Beyond T2 with three-electron density matrices: cyclic S₃, (6e, 6o)

The model geometry is D3h, with these bond lengths in Å: S1–S2, S1–S3, S2–S3 2.10. H is the Coulomb Hamiltonian of 6 electrons in the 6 natural orbitals of a ¹A₁ CASSCF/cc-pVTZ solution, with 21 inner orbitals (9 a₁, 2 a₂, 4 b₁, 6 b₂) kept full. This finite model is defined by its integrals in double precision, and its lower bounds say nothing about the continuum.

Orbitals (C2v labels; main atomic weights):
1 (a₁): σ(S–S); S 3p 93%
2 (a₁): σ(S2–S3); S2/S3 3p 81%, S1 3p 16%
3 (b₂): σ(S1–S2, S1–S3); S2/S3 3p 49%, S1 3p 49%
4 (b₂): σ*(S–S); S 3p 99%
5 (a₁): σ*(S1–S2, S1–S3); S1 3p 43%, S2/S3 3p 41%
6 (b₂): σ*(S2–S3); S2/S3 3p 71%, S1 3p 13%

The determinant Φ with occupations |222000⟩ lies at −1192.6086 hartree. E is H's lowest singlet eigenvalue, in millihartree (mEh) from there, and −E will be called the correlation energy. How much of the gap that the two-electron conditions leave do the four three-electron conditions close, and which of them matter?

Energy bounds are rounded outwards (lower ones down, upper ones up). The gaps and percentages that follow come from the printed numbers, except the last sentence's shares, which are rounded to add up to 100%.

⟨H⟩ is linear in the one- and two-electron density matrices (the moments), so its minimum under conditions that every state obeys is a lower bound, here certified in interval arithmetic. The minimizing moments are called the optimum. With annihilators a, occupations n = a†a and their total N, ⟨B†B⟩ ≥ 0 for any linear combination B of monomials aa (D), a†a† (Q) or a†a (G). For aaa (T1) or a†aa (T2), the three-electron terms cancel in ⟨B†B + BB†⟩ ≥ 0. The moments are spin-invariant, and obey the sum rules ⟨X(N − 6)⟩ = ⟨XS_z⟩ = 0 for X = 1 or a†a.

Full CI (92 ¹A₁ functions) gives a state Ψ with the leading weights |222000⟩ 0.932, |211110⟩ 0.0079, |121110⟩ 0.0077, |112101⟩ 0.0077, |220200⟩ 0.0073, |202200⟩ 0.0073. Ψ proves E ≤ −67.1020 and is numerically exact, so a lower bound's gap to that is its own slack. With two-electron moments alone:
conditions | E ≥ | gap | gap over −E | seconds
DQG | −72.62 | 5.518 | 8.2% | 0.09
DQG+T1 | −68.723 | 1.621 | 2.4% | 0.2
DQG+T1+T2 | −67.505 | 0.403 | 0.60% | 0.8

T1 and T2 each ask only that a sum of two squares be positive. With three-electron moments as further unknowns, each square can be held positive alone: ⟨B†B⟩ ≥ 0 for B of type aaa (D3) and a†a†a† (Q3), which add up to T1, and a†aa (E3) and a†a†a (F3), which add up to T2. The sum rules, now also with X = a†a†aa, tie the 20 electron triples to the 15 pairs. The unknowns grow from 201 to 1,571, and the new conditions are matrices of these sizes, by spatial symmetry.
operators | a₁ | b₂
D3, Q3, spin 1/2 | 35 | 35
D3, Q3, spin 3/2 | 10 | 10
E3, F3, spin 1/2 | 108 | 108
E3, F3, spin 3/2 | 45 | 45

Each line below adds some of them to DQG+T1+T2. An eigenvalue is the least value of a condition's mean square over B with coefficients of norm 1, and the last column has those below −10⁻⁵ of the conditions left out, at the optimum found. That optimum is uncertified. Its three-electron moments do not enter ⟨H⟩ and need not be unique, so one violated inequality can sometimes be mended at no cost, even where the whole condition cannot.
added | E ≥ | gap over −E | share of the DQG+T1+T2 gap closed | seconds | eigenvalues
D3 and Q3 | −67.505 | 0.60% | 0% | 5.3 | E3 −0.0040, F3 −0.0037
E3 | −67.1595 | 0.086% | 86% | 6.2 | D3 −0.00002, Q3 −0.00018, F3 −0.00051
F3 | −67.1498 | 0.071% | 88% | 6.0 | D3 −0.00016, Q3 −0.00001, E3 −0.00032
E3 and F3 | −67.1181 | 0.024% | 96% | 7.7 | –
all four | −67.1177 | 0.023% | 96% | 7.4 | –

With D3 and Q3, the optimum violates E3, for example on orbitals 1 [σ(S–S)], 2 [σ(S2–S3)], 3 [σ(S1–S2, S1–S3)], 5 [σ*(S1–S2, S1–S3)] and 6 [σ*(S2–S3)]. Take B₁ = a†₆↓a₂↑a₁↑, B₂ = a†₅↓a₃↑a₁↑, B₃ = a†₃↓a₅↑a₁↑ and B₄ = a†₂↓a₆↑a₁↑.
rounded mean of | Ψ | optimum
B₁†B₁ = n₁↑n₂↑(1−n₆↓) = n₁↑n₂↑ − n₁↑n₂↑n₆↓ | 0.95125 | 0.95050
B₂†B₂ = n₁↑n₃↑(1−n₅↓) | 0.95125 | 0.95050
B₃†B₃ = n₁↑(1−n₃↓)n₅↑ | 0.00387 | 0.00387
B₄†B₄ = n₁↑(1−n₂↓)n₆↑ | 0.00387 | 0.00387
B₁†B₂ = −n₁↑a†₂↑a†₅↓a₆↓a₃↑ | 0.00059 | 0.00026
B₁†B₃ = −n₁↑a†₂↑a†₃↓a₆↓a₅↑ | 0.01450 | 0.01456
B₁†B₄ = −n₁↑a†₂↑a†₂↓a₆↓a₆↑ | 0.03781 | 0.03798
B₂†B₃ = −n₁↑a†₃↑a†₃↓a₅↓a₅↑ | 0.03781 | 0.03798
B₂†B₄ = −n₁↑a†₂↓a†₃↑a₆↑a₅↓ | 0.01450 | 0.01456
B₃†B₄ = −n₁↑a†₂↓a†₅↑a₆↑a₃↓ | −0.00088 | −0.00109
For B = B₁ + B₂ − 17B₃ − 17B₄, the last column gives ⟨B†B⟩ = 0.95050 + 0.95050 + 289×0.00387 + 289×0.00387 + 2×0.00026 − 34×0.01456 − 34×0.03798 − 34×0.03798 − 34×0.01456 − 578×0.00109 = −0.06436, against 0.07482 in Ψ. T2 lets this pass, because the optimum's ⟨BB†⟩ is about 5.5, which makes up for it. Imposing this 4×4 block alone gains next to nothing.

With E3, the optimum violates F3, for example on orbitals 1 [σ(S–S)], 2 [σ(S2–S3)], 4 [σ*(S–S)], 5 [σ*(S1–S2, S1–S3)] and 6 [σ*(S2–S3)]. Take B₁ = a†₆↑a†₆↓a₂↓, B₂ = a†₅↑a†₅↓a₂↓, B₃ = a†₄↑a†₄↓a₂↓ and B₄ = a†₁↑a†₁↓a₂↓.
rounded mean of | Ψ | optimum
B₁†B₁ = n₂↓(1−n₆↑)(1−n₆↓) = n₂↓ − n₂↓n₆↑ − n₂↓n₆↓ + n₂↓n₆↑n₆↓ | 0.956252 | 0.956100
B₂†B₂ = n₂↓(1−n₅↑)(1−n₅↓) | 0.952061 | 0.951888
B₃†B₃ = n₂↓(1−n₄↑)(1−n₄↓) | 0.947070 | 0.946913
B₄†B₄ = (1−n₁↑)(1−n₁↓)n₂↓ | 0.006616 | 0.006493
B₁†B₂ = n₂↓a†₅↑a†₅↓a₆↓a₆↑ | 0.003444 | 0.003517
B₁†B₃ = n₂↓a†₄↑a†₄↓a₆↓a₆↑ | 0.003548 | 0.003579
B₁†B₄ = n₂↓a†₁↑a†₁↓a₆↓a₆↑ | −0.054810 | −0.055119
B₂†B₃ = n₂↓a†₄↑a†₄↓a₅↓a₅↑ | 0.003816 | 0.003838
B₂†B₄ = n₂↓a†₁↑a†₁↓a₅↓a₅↑ | −0.055285 | −0.055725
B₃†B₄ = n₂↓a†₁↑a†₁↓a₄↓a₄↑ | −0.010404 | −0.010342
For B = 5B₁ + 5B₂ + B₃ + 84B₄, the last column gives ⟨B†B⟩ = 25×0.956100 + 25×0.951888 + 0.946913 + 7056×0.006493 + 50×0.003517 + 10×0.003579 − 840×0.055119 + 10×0.003838 − 840×0.055725 − 168×0.010342 = −0.135175, against 1.355559 in Ψ. T2 lets this pass, because the optimum's ⟨BB†⟩ is about 133, which makes up for it. Imposing this 4×4 block alone gains next to nothing.

The optima can be compared with Ψ. In this selection, n with no arrow counts both spins, and S is an orbital's spin.
rounded mean of | Ψ | all four | DQG+T1+T2 | DQG
n₁ | 1.963 | 1.962 | 1.961 | 1.959
n₂, n₃ | 1.949 | 1.949 | 1.948 | 1.941
n₄ | 0.063 | 0.063 | 0.064 | 0.069
n₅, n₆ | 0.038 | 0.039 | 0.039 | 0.045
a†₄↑a†₄↓a₂↓a₂↑ | −0.085 | −0.085 | −0.086 | −0.098
a†₅↑a†₅↓a₁↓a₁↑ | −0.056 | −0.057 | −0.058 | −0.088
a†₆↑a†₆↓a₂↓a₂↑ | −0.039 | −0.039 | −0.039 | −0.033
S₄·S₅ | −0.008 | −0.008 | −0.008 | −0.008
S₂·S₃ | −0.006 | −0.006 | −0.006 | −0.007

So −67.1177 ≤ E ≤ −67.1020. The three-electron conditions divide the gap by about 0.403/0.0157 = 26, for 9.3 times the run time. What is left is the sum of the certificate's squares in Ψ. In the one found, before rounding, E3 holds 49%, F3 holds 47% and the others 4%.